Traces of powers of H for seven Pauli strings on two qubits

Each site has a spin ½ with Pauli matrices X, Y, Z, and a string is a product of these. From symmetries and four moments of the spectrum, bound the lowest eigenvalue E₀ of
  (a) H = Z₁ + 2Z₂ + 2Z₁X₂ + 3Y₁X₂ − X₁Z₂ + 4Z₁Z₂ + 2Z₁Y₂
  (b) H = Z₁ − Z₂ − Z₁X₂ + Y₁X₂ + X₁Z₂ − Z₁Z₂ + Z₁Y₂
  (c) H = −2Z₁ + Z₂ − 2Z₁X₂ + 2Y₁X₂ + 2X₁Z₂ − Z₁Z₂ − Z₁Y₂

Bounds are rounded outwards (lower ones down, upper ones up). Percentages come from the rounded numbers as printed.

(a) Let τ be the trace divided by 4, which picks out the constant term. Then τ(H) = 0 and τ(H²) = 1 + 4 + 4 + 9 + 1 + 16 + 4 = 39. The commuting pairs give
  2(Z₁)(2Z₂) = 4Z₁Z₂
  2(Z₁)(2Z₁X₂) = 4X₂
  2(Z₁)(4Z₁Z₂) = 8Z₂
  2(Z₁)(2Z₁Y₂) = 4Y₂
  2(2Z₂)(−X₁Z₂) = −4X₁
  2(2Z₂)(4Z₁Z₂) = 16Z₁
  2(2Z₁X₂)(−X₁Z₂) = −4Y₁Y₂
  2(3Y₁X₂)(−X₁Z₂) = 6Z₁Y₂
  2(3Y₁X₂)(4Z₁Z₂) = 24X₁Y₂
  2(3Y₁X₂)(2Z₁Y₂) = −12X₁Z₂
  2(−X₁Z₂)(2Z₁Y₂) = 4Y₁X₂
so H² = 39 + 4Z₁Z₂ + 4X₂ + 8Z₂ + 4Y₂ + 6Z₁Y₂ − 4Y₁Y₂ − 4X₁ + 16Z₁ + 24X₁Y₂ − 12X₁Z₂ + 4Y₁X₂. Pairing equal strings, τ(H³) = 16 + 2·8 + 3·4 + 12 + 4·4 + 2·6 = 84 and τ(H⁴) = 39² + 4² + 4² + 8² + 4² + 6² + 4² + 4² + 16² + 24² + 12² + 4² = 2693.

By Samuelson's inequality, a value taken by a fraction w of a list is within √(variance·(1/w − 1)) of its mean. With w = 1/4, E₀ ≥ −√(39·3) = −3√13 ≥ −10.8167.

The same inequality holds for the spectrum of (H − 7/2)². For (H − a)², the mean is τ(H²) + a² and the variance is τ(H⁴) − τ(H²)² − 4aτ(H³) + 4a²τ(H²). Here the mean is 39 + 49/4 = 205/4 and the variance is 2693 − 1521 − 1176 + 1911 = 1907. So (E₀ − 7/2)² ≤ 205/4 + √(1907·3) = 205/4 + √5721, and E₀ ≥ −7.7645.

The best mixed state proportional to (H − b)² has as its energy the lower root of τ(H²)x² − τ(H³)x − τ(H²)². From 39x² − 84x − 1521 = 0, E₀ ≤ −5.2602. To do better, take the state (unnormalized, with Z = 1 on ↑):
  (1 − i)|↑↑⟩ − 7|↑↓⟩ + 5i|↓↑⟩ + (−1 + i)|↓↓⟩ on sites 1 and 2, with ⟨Z₁⟩ = 4/13, ⟨Z₂⟩ = ⟨X₁Z₂⟩ = ⟨Z₁X₂⟩ = ⟨Z₁Y₂⟩ = −4/13, ⟨Y₁X₂⟩ = ⟨Z₁Z₂⟩ = −35/39
This gives ⟨H⟩ = 4/13 + 2·(−4/13) + 2·(−4/13) + 3·(−35/39) + 4/13 + 4·(−35/39) + 2·(−4/13) = −293/39 ≤ −7.5128.

Hence −7.7645 ≤ E₀ ≤ −7.5128, a gap of 3.4% of the trial energy's depth below the spectrum's mean (at 0). Numerically (uncertified) E₀ ≈ −7.5535, so the lower bound has 84% of the slack.

(b) Here τ(H²) = 1 + 1 + 1 + 1 + 1 + 1 + 1 = 7. The commuting pairs give
  2(Z₁)(−Z₂) = −2Z₁Z₂
  2(Z₁)(−Z₁X₂) = −2X₂
  2(Z₁)(−Z₁Z₂) = −2Z₂
  2(Z₁)(Z₁Y₂) = 2Y₂
  2(−Z₂)(X₁Z₂) = −2X₁
  2(−Z₂)(−Z₁Z₂) = 2Z₁
  2(−Z₁X₂)(X₁Z₂) = −2Y₁Y₂
  2(Y₁X₂)(X₁Z₂) = −2Z₁Y₂
  2(Y₁X₂)(−Z₁Z₂) = −2X₁Y₂
  2(Y₁X₂)(Z₁Y₂) = −2X₁Z₂
  2(X₁Z₂)(Z₁Y₂) = −2Y₁X₂
so H² = 7 − 2Z₁Z₂ − 2X₂ − 2Z₂ + 2Y₂ − 2Z₁Y₂ − 2Y₁Y₂ − 2X₁ + 2Z₁ − 2X₁Y₂ − 2X₁Z₂ − 2Y₁X₂. Pairing equal strings, τ(H³) = 2 + 2 − 2 − 2 + 2 − 2 = 0 and τ(H⁴) = 7² + 2² + 2² + 2² + 2² + 2² + 2² + 2² + 2² + 2² + 2² + 2² = 93.

With w = 1/4, E₀ ≥ −√(7·3) = −√21 ≥ −4.5826.

The same inequality holds for the spectrum of (H − 3/2)². Here the mean is 7 + 9/4 = 37/4 and the variance is 93 − 49 + 63 = 107. So (E₀ − 3/2)² ≤ 37/4 + √(107·3) = 37/4 + √321, and E₀ ≥ −3.7122.

From 7x² − 49 = 0, E₀ ≤ −√7 ≤ −2.6457. To do better, take the state:
  (7 + i)|↑↑⟩ + (2 − 3i)|↑↓⟩ − 7|↓↑⟩ + (4 − 6i)|↓↓⟩ on sites 1 and 2, with ⟨Z₁⟩ = −19/82, ⟨Z₂⟩ = 17/82, ⟨X₁Z₂⟩ = −75/82, ⟨Y₁X₂⟩ = −67/82, ⟨Z₁X₂⟩ = 39/82, ⟨Z₁Y₂⟩ = −65/82, ⟨Z₁Z₂⟩ = 10/41
This gives ⟨H⟩ = −19/82 − 17/82 − 39/82 − 67/82 − 75/82 − 10/41 − 65/82 = −151/41 ≤ −3.6829.

Hence −3.7122 ≤ E₀ ≤ −3.6829, a gap of 0.80% of the trial energy's depth below the spectrum's mean (at 0). Numerically E₀ ≈ −3.6923, so the lower bound has 68% of the slack.

(c) Here τ(H²) = 4 + 1 + 4 + 4 + 4 + 1 + 1 = 19. The commuting pairs give
  2(−2Z₁)(Z₂) = −4Z₁Z₂
  2(−2Z₁)(−2Z₁X₂) = 8X₂
  2(−2Z₁)(−Z₁Z₂) = 4Z₂
  2(−2Z₁)(−Z₁Y₂) = 4Y₂
  2(Z₂)(2X₁Z₂) = 4X₁
  2(Z₂)(−Z₁Z₂) = −2Z₁
  2(−2Z₁X₂)(2X₁Z₂) = −8Y₁Y₂
  2(2Y₁X₂)(2X₁Z₂) = −8Z₁Y₂
  2(2Y₁X₂)(−Z₁Z₂) = −4X₁Y₂
  2(2Y₁X₂)(−Z₁Y₂) = 4X₁Z₂
  2(2X₁Z₂)(−Z₁Y₂) = 4Y₁X₂
so H² = 19 − 4Z₁Z₂ + 8X₂ + 4Z₂ + 4Y₂ − 8Z₁Y₂ − 8Y₁Y₂ + 4X₁ − 2Z₁ − 4X₁Y₂ + 4X₁Z₂ + 4Y₁X₂. Pairing equal strings, τ(H³) = −2·(−2) + 4 + 2·4 + 2·4 + 4 + 8 = 36 and τ(H⁴) = 19² + 4² + 8² + 4² + 4² + 8² + 8² + 4² + 2² + 4² + 4² + 4² = 669.

With w = 1/4, E₀ ≥ −√(19·3) = −√57 ≥ −7.5499.

The same inequality holds for the spectrum of (H − 5/2)². Here the mean is 19 + 25/4 = 101/4 and the variance is 669 − 361 − 360 + 475 = 423. So (E₀ − 5/2)² ≤ 101/4 + √(423·3) = 101/4 + 3√141, and E₀ ≥ −5.3022.

From 19x² − 36x − 361 = 0, E₀ ≤ −3.5132. To do better, take the state:
  7|↑↑⟩ + (7 − i)|↑↓⟩ + (−2 − i)|↓↑⟩ + (3 − 2i)|↓↓⟩ on sites 1 and 2, with ⟨Z₁⟩ = 9/13, ⟨Z₂⟩ = −1/13, ⟨X₁Z₂⟩ = −74/117, ⟨Y₁X₂⟩ = −46/117, ⟨Z₁X₂⟩ = 106/117, ⟨Z₁Y₂⟩ = −28/117, ⟨Z₁Z₂⟩ = 7/117
This gives ⟨H⟩ = −2·(9/13) − 1/13 − 2·(106/117) + 2·(−46/117) + 2·(−74/117) − 7/117 + 28/117 = −602/117 ≤ −5.1452.

Hence −5.3022 ≤ E₀ ≤ −5.1452, a gap of 3.1% of the trial energy's depth below the spectrum's mean (at 0). Numerically E₀ ≈ −5.1705, so the lower bound has 84% of the slack.